TM gap above band 3 of a hexagonal photonic crystal of round rods, with plane group p31m

Light in the plane of an infinite crystal obeys −∇²E = (2πν)² εE, for the field perpendicular to the plane, where ν is 1 over the vacuum wavelength. The cell is spanned by two unit vectors 120° apart. With centres in fractional coordinates, ε = 12 in discs of radius 0.09 centred at (0, 0.4), (0.4, 0) and (0.6, 0.6); ε = 12 in discs of radius 0.04 centred at (0, 0.8), (0.2, 0.2) and (0.8, 0); and ε = 2 elsewhere. Bound max ν₃(k) and min ν₄(k) over the Brillouin zone.

Bounds, including that on |k|, are rounded outwards (lower ones down, upper ones up). So are the percentages that bound gap/midgap, which come from the printed bounds on ν.

Wave vectors are listed in the reciprocal basis, so exp(2πi G·r) is periodic for integers G = (h, j), and |G|² = (4/3)[h² + hj + j²]. The discs fill f = 3×π×0.09²/(√3/2) ≈ 0.08815 and 3×π×0.04²/(√3/2) ≈ 0.01741 of the cell. So ε has mean 3.056 and Fourier coefficients 10 × Σ f F S, where F = 2J₁(x)/x at x = 2π|G| × radius, and S is the mean of exp(−2πi G·r) over the centres. These are the first few, with each entry calculated from unrounded values:

G | G² | x | F | S | coefficient
(1, 0) | 4/3 | 0.65, 0.29 | 0.948, 0.990 | −0.206, 0.539 | −0.079
(1, 1) | 4 | 1.13, 0.50 | 0.848, 0.969 | −0.436 − 0.709i, −0.064 + 0.438i | −0.337 − 0.456i
(2, 0) | 16/3 | 1.31, 0.58 | 0.801, 0.958 | 0.539, −0.206 | 0.347
(2, 1) | 28/3 | 1.73, 0.77 | 0.671, 0.928 | −0.064 + 0.438i, −0.436 + 0.709i | −0.108 + 0.374i
(3, 0) | 12 | 1.96, 0.87 | 0.591, 0.908 | 0.539, −0.206 | 0.248
(2, 2) | 16 | 2.26, 1.01 | 0.483, 0.879 | −0.064 + 0.438i, −0.436 + 0.709i | −0.094 + 0.295i
(3, 1) | 52/3 | 2.35, 1.05 | 0.450, 0.869 | −0.436 − 0.709i, −0.064 + 0.438i | −0.183 − 0.215i

Write [g] for a function's matrix in the kept plane waves. Ritz's method, with [ε], gives upper bounds. By Cauchy–Schwarz, multiplication by a positive g is at least the operator that is [1/g]⁻¹ on those waves and 0 on the rest. Apply that to g = c − ε, with a constant c > 12. The omitted waves then decouple and see ε = c. So replacing [ε] by c − [1/g]⁻¹ gives lower bounds, so long as each omitted wave has |k + G|² ≥ cν².

Symmetry and time reversal leave 1/12 of the zone, a triangle with corners Γ = (0, 0), M = (1/2, 0) and K = (1/3, 1/3). There |k| ≤ 0.667, so c = (least omitted |G| − 0.667)²/0.73², rounded down, serves up to ν = 0.73. Where a coarse search puts the edges:

waves | next G² | c | ν₃ at Γ | ν₄ at M | time
13 | 16/3 | 5.06 | ≤ 0.550, no lower bound | ≤ 0.625, no lower bound | 4 ms
43 | 52/3 | 22.9 | [0.499, 0.524] | [0.576, 0.614] | 11 ms
121 | 48 | 73.5 | [0.5175, 0.5206] | [0.6042, 0.6089] | 61 ms
349 | 388/3 | 215 | [0.51971, 0.52028] | [0.60721, 0.60788] | 0.9 s

With 349 waves, the symmetry points and corners have:

k | vacuum ν² | ν₃ | ν₄
Γ | 0, 4/3 (×6) | [0.519, 0.521] | [0.677, 0.679]
M | 1/3 (×2), 1 (×2) | [0.488, 0.489] | [0.607, 0.608]
K | 4/9 (×3), 16/9 (×3) | [0.380, 0.381] | [0.642, 0.644]

The quadratic form is convex in k. So on a triangle, the top Ritz value in the centre's three lowest states is greatest at a corner, and bounds ν₃ from above. Five triangles give ν₃ ≤ 0.5286:

corners | its ν there
Γ, (1/8, 0), (1/12, 1/12) | 0.5286, 0.5154, 0.5130
(1/12, 1/12), (1/4, 0), (1/6, 1/6) | 0.5154, 0.5105, 0.4804
(1/8, 0), (1/4, 0), (1/12, 1/12) | 0.5155, 0.5045, 0.5128
(1/6, 1/6), M, K | 0.4821, 0.5176, 0.3895
(1/4, 0), M, (1/6, 1/6) | 0.5084, 0.4955, 0.4841

For ν₄, take the lower-bound form, replace it by its tangent in k at the centre, and add a large penalty, of rank three, on its own three lowest states there. The least eigenvalue is then at most ν₄², and concave in k, so it's least at a corner. Five triangles give ν₄ ≥ 0.5915:

corners | its ν there
Γ, (1/4, 0), (1/6, 1/6) | 0.6609, 0.6203, 0.6173
(1/6, 1/6), (1/3, 1/12), K | 0.6241, 0.6108, 0.6317
(1/4, 0), M, (1/6, 1/6) | 0.6199, 0.5915, 0.6207
(1/3, 1/12), (5/12, 1/6), K | 0.6079, 0.6278, 0.6365
(1/3, 1/12), M, (5/12, 1/6) | 0.6159, 0.5970, 0.6225

Now bisect the worst cell repeatedly, each half keeping its parent's bound if that is better.

triangles | max ν₃ ≤ | min ν₄ ≥ | gap/midgap ≥ | time
1 + 1 | 0.6045 | 0.5818 | not proved | 0.3 s
5 + 5 | 0.5286 | 0.5915 | 11.2% | 2.0 s
20 + 20 | 0.5203 | 0.6068 | 15.3% | 8.1 s
20 + 80 | 0.5203 | 0.6072 | 15.4% | 28 s

So 0.5203 < ν < 0.6072 has no TM mode. Conversely ν₃ ≥ 0.51971 at Γ and ν₄ ≤ 0.60788 at M, which encloses both edges and limits the ratio to 15.7%. Before rounding, the cutoff's uncertainty in those two levels makes up nearly all of the enclosures' combined width. Those two Ritz states hold 77% and 40% of their electric energy where ε = 12.

TE modes fill this gap: band 3 runs from below 0.439 at K to above 0.724 at Γ.

With 151 waves and other sizes:

radius | max ν₃ | min ν₄
0.075, 0.025 | [0.562, 0.568] | [0.648, 0.653]
0.085, 0.035 | [0.530, 0.536] | [0.619, 0.625]
0.095, 0.045 | [0.503, 0.508] | [0.587, 0.593]
0.105, 0.055 | [0.479, 0.484] | [0.555, 0.560]

Raising ε anywhere lowers every frequency, so 0.536 < ν < 0.587 stays free of TM modes even if each radius errs independently by up to 0.005.